The magnetization curve of the spin-(1, 5/2) Heisenberg comb

Each cell n ∈ ℤ has spins aₙ and bₙ of lengths 1 and 5/2 (ħ = 1), and

H = H₀ − h Sᶻ_total, with H₀ = Σₙ [aₙ·aₙ₊₁ + aₙ·bₙ].

Bound M, the ground state's Sᶻ per cell, for h ≥ 0.

Bounds on energies, M and h are rounded outwards (lower ones down, upper ones up). Widths come from the printed bounds.

Let e(h) be the ground-state energy per cell. At h = 4.8, the translates of

K = a₁·a₂ + a₁·b₁ − 3.75 aᶻ₁ − 1.05 aᶻ₂ − 4.8 bᶻ₁

add up to H. The lowest sectors of K begin at −12.724 for total Sᶻ = 3/2 (8 states), −14.400 for 5/2 (6), −14.4161 for 7/2 (3) and −13.3 for 9/2 (1). So e(4.8) ≥ −14.417.

Below, L ≤ e comes in the same way from clusters of up to five spins, with the best added operator that cancels between translates. These are separate certificates, which are not printed, and L(4.8) = −14.251 improves on the bound from K. A matrix-product state with ⟨H₀⟩ ≤ ε and magnetization m (both rounded safely) gives e ≤ U = ε − hm, rounded up. Reversing all spins shows that M ≥ 0 for h > 0. A ground state at h is a trial state at h′, so (h′ − h)M ≤ U(h) − L(h′), and the best h′ on each side gives the last column. A cluster certificate proves M = 3.5 for h > 6.923.

h | ε | m | U | L | proved M
0 | −4.2462 | 0 | −4.2462 | −4.347 | within ±0.86
0.6 | −3.903 | 1.3052 | −4.6861 | −4.76 | 0.56 to 1.70
1.2 | −3.5153 | 1.7549 | −5.6211 | −5.706 | 1.43 to 2.05
1.8 | −3.1326 | 2.0135 | −6.7569 | −6.851 | 1.75 to 2.29
2.4 | −2.7056 | 2.2175 | −8.0276 | −8.127 | 1.96 to 2.49
3 | −2.2285 | 2.3947 | −9.4126 | −9.518 | 2.14 to 2.65
3.6 | −1.7512 | 2.5399 | −10.8948 | −11.005 | 2.30 to 2.80
4.2 | −1.1851 | 2.685 | −12.4621 | −12.583 | 2.45 to 2.91
4.8 | −0.5151 | 2.8339 | −14.1178 | −14.251 | 2.59 to 3.06
5.4 | 0.2822 | 2.9901 | −15.8643 | −15.953 | 2.73 to 3.21
6 | 1.1727 | 3.1464 | −17.7057 | −17.815 | 2.92 to 3.33
6.6 | 2.1932 | 3.3081 | −19.6402 | −19.71 | 3.07 to 3.44
7.2 | 3.5 | 3.5 | −21.7 | −21.7 | 3.5

The trial magnetization rises at every step of this grid until it saturates.

At h = 3.6, the rows 2.4 and 4.8 give (−8.127 + 10.8948)/1.2 ≤ M ≤ (−10.8948 + 14.251)/1.2. That interval depends on the cluster (a run of sites in the order a₁, b₁, a₂, …) as follows. The row a₁b₁a₂ beats the −14.417 of K on the same cluster, because K has only simple weights and no other added operator.

best of up to three clusters of each length, by the sum of both L | L(2.4) | L(4.8) | M(3.6) | width, as a part of saturation | time
a₁b₁a₂ | −8.536 | −14.405 | 1.96 to 2.93 | 28% | 0.2 s
a₁…b₂ | −8.397 | −14.397 | 2.08 to 2.92 | 24% | 0.5 s
first table (up to 5 spins) | −8.127 | −14.251 | 2.30 to 2.80 | 14% | 3 s

The rounded table can't prove an exactly flat plateau, but it limits how wide one can be. A state of magnetization M has ⟨H₀⟩ ≥ L + hM for every row of the first table. To be a ground state it must lie at or below every trial energy, which is possible only between the fields listed here for chosen values of M.

M | ⟨H₀⟩ ≥ | lowest h | highest h
1/2 | −4.347 | 0 | (−3.903 + 4.347)/(1.3052 − 0.5) ≤ 0.56
3/2 | −3.86 | (−3.86 + 4.2462)/1.5 ≥ 0.25 | (−3.5153 + 3.86)/(1.7549 − 1.5) ≤ 1.36
5/2 | −2.005 | (−2.005 + 2.7056)/(2.5 − 2.2175) ≥ 2.48 | (−1.1851 + 2.005)/(2.685 − 2.5) ≤ 4.44